Free energy of the Ising ferromagnet in a field on a two-dimensional net with coordination 4 and 5

The infinite net has sites A, B and C in each cell (x,y). The bonds are A–A(0,1), A–B, A–C(−1,−1), B–B(0,1), B–C, B–C(1,0), C–C(0,1) and their translates, where a bare letter means cell 0. Each site has a spin + or −, and δᵢⱼ is 1 for equal spins and 0 otherwise, while uᵢ is 1 for + and 0 for −. The Boltzmann weight has a factor (3/2)^δᵢⱼ for each bond and (5/3)^uᵢ for each site. Up to a shift of the energy's zero, that is H = −ΣJσᵢσⱼ − hΣσᵢ with βJ = 0.203 and βh = 0.255. Z sums these weights on a box of N sites with free boundaries. Bound p = lim (ln Z)/N, which is −βf per site.

Bounds are rounded outwards (lower ones down, upper ones up). Gaps and percentages come from the printed numbers.

Give the states +, − independent probabilities (5/6, 1/6) on A; (7/8, 1/8) on B and C. By Gibbs–Bogoliubov, p is at least any state's entropy plus its mean log weight, here 0.4014 + 1.7824 ln(3/2) + (31/36) ln(5/3), so p ≥ 1.5639.

Order the sites by y, then x, then letter, and write the weight as a product of one factor W per site, which depends on that site and on a few earlier ones, its shield. Summing over the last site turns its W into a number R(shield), and so on backwards, so each site multiplies Z by between min R and max R. Moving a positive factor from some sites in one W to their translates in another leaves p unchanged, and can make R more even. Each site is numbered 0, and its shield 1, 2, … is the first k of its list, but always includes those before the semicolon, with which it interacts.
A: A(0,−1), C(−1,−1); C(−1,0), B(0,−1), B(−1,0), C(0,−1), C(1,−1), B(1,−1), A(1,−1), C(2,−1), B(−2,0)
B: A, B(0,−1); B(−1,0), C(1,−1), C(0,−1), C(−1,0), B(1,−1), A(1,−1), C(2,−1), A(2,−1), B(2,−1)
C: B, B(−1,0), C(0,−1); A(1,−1), C(−1,0), B(1,−1), C(−2,0), A, A(−1,0), C(1,−1), C(2,−1)

With nothing moved, only the sites that interact with site 0 matter.
A: W = (3/2)^(δ₀₁ + δ₀₂) · (5/3)^u₀, so R(++) = 15/4 + 1 = 19/4, R(+−) = R(−+) = 5/2 + 3/2 = 4, R(−−) = 5/3 + 9/4 = 47/12.
B: W = (3/2)^(δ₀₁ + δ₀₂) · (5/3)^u₀, so R(++) = 15/4 + 1 = 19/4, R(+−) = R(−+) = 5/2 + 3/2 = 4, R(−−) = 5/3 + 9/4 = 47/12.
C: W = (3/2)^(δ₀₁ + δ₀₂ + δ₀₃) · (5/3)^u₀, so R(+++) = 45/8 + 1 = 53/8, R(++−) = R(+−+) = R(−++) = 15/4 + 3/2 = 21/4, R(+−−) = R(−+−) = R(−−+) = 5/2 + 9/4 = 19/4, R(−−−) = 5/3 + 27/8 = 121/24.
Hence 47/12 × 47/12 × 19/4 ≤ e^(3p) ≤ 19/4 × 19/4 × 53/8, and 1.429 ≤ p ≤ 1.670.

At k = 2, move factors from 1 of A to 0 of A; 2 of A to 0 of C; 1 of B to 0 of A; 2 of B to 0 of B; 1 of C to 0 of B; 2 of C to 0 of B and 3 of C to 0 of C.
A: W = (3/2)^(δ₀₁ + δ₀₂) · (5/3)^u₀ · (7/6)^(u₀ − u₁ − u₂) · (6/5)^u₀, so R(++) = 27/7 + 36/49 = 225/49, R(+−) = R(−+) = 3 + 9/7 = 30/7, R(−−) = 7/3 + 9/4 = 55/12.
B: W = (3/2)^(δ₀₁ + δ₀₂) · (5/3)^u₀ · (5/6)^(−u₀ + u₁ + u₂) · (7/6)^(2u₀), so R(++) = 1225/288 + 25/36 = 475/96, R(+−) = R(−+) = 245/72 + 5/4 = 335/72, R(−−) = 49/18 + 9/4 = 179/36.
C: W = (3/2)^(δ₀₁ + δ₀₂ + δ₀₃) · (5/3)^u₀ · (7/6)^(2u₀ − u₁ − u₂ − u₃), so R(+++) = 4.821 + 0.630 = 5.451, R(++−) = R(+−+) = R(−++) = 3.750 + 1.102 = 4.852, R(+−−) = R(−+−) = R(−−+) = 2.9167 + 1.9286 ≈ 4.845, R(−−−) = 2.269 + 3.375 = 5.644.
Hence, rounding outwards, 30/7 × 335/72 × 4.845 ≤ e^(3p) ≤ 225/49 × 179/36 × 5.644, and 1.523 ≤ p ≤ 1.620.

Next, arbitrary moved factors are optimized for each side separately, the lower one by a local search. The upper bound is then the Markov entropy decomposition, which replaces the entropy per site by that of a site given its shield. Gaps are relative to Δ = p − 1.4216, the gain over uniformly random states, which is 0.156 at the midpoint of the best bounds.
k | shield states | p ≥ | p ≤ | gap/Δ | time
2 | 16 | 1.572 | 1.609 | 24% | 0.1 s
3 | 24 | 1.574 | 1.594 | 13% | 0.1 s
4 | 48 | 1.5759 | 1.5855 | 6.2% | 0.1 s
5 | 96 | 1.5768 | 1.5797 | 1.9% | 0.2 s
7 | 384 | 1.57726 | 1.57802 | 0.49% | 0.3 s
9 | 1,536 | 1.57736 | 1.57764 | 0.18% | 2 s
11 | 6,144 | 1.577408 | 1.577491 | 0.053% | 26 s

Adding B(−1,0) for A, C(0,−1) for B and C(−1,0) for C at k = 5 divides the gap by 3.3, while adding C(−1,0) for A and B(−1,0) for B at k = 3 removes 46% of it. The Bethe approximation, 1.57706, lies 0.22% of Δ below the best lower bound. At k = 7, the upper bound is 1.670 with nothing moved, 1.6089 with one-site factors, 1.57872 with pairs, 1.57803 with triples and 1.57802 with four-site factors, as with all factors.

The local distribution that attains the k = 11 upper bound has, uncertified, ⟨δᵢⱼ⟩ = 0.766 and ⟨uᵢ⟩ = 0.837, against 0.764 and 0.861 in the product state. With the weight (5/3)^(uᵢ) changed to w^(uᵢ), w = 250/153 gives p ≤ 1.560979 and w = 17/10 gives p ≤ 1.594119. As p is convex in ln w, with slope ⟨uᵢ⟩, chords to p ≥ 1.577408 prove 0.829 ≤ ⟨uᵢ⟩ ≤ 0.844, averaged over sites.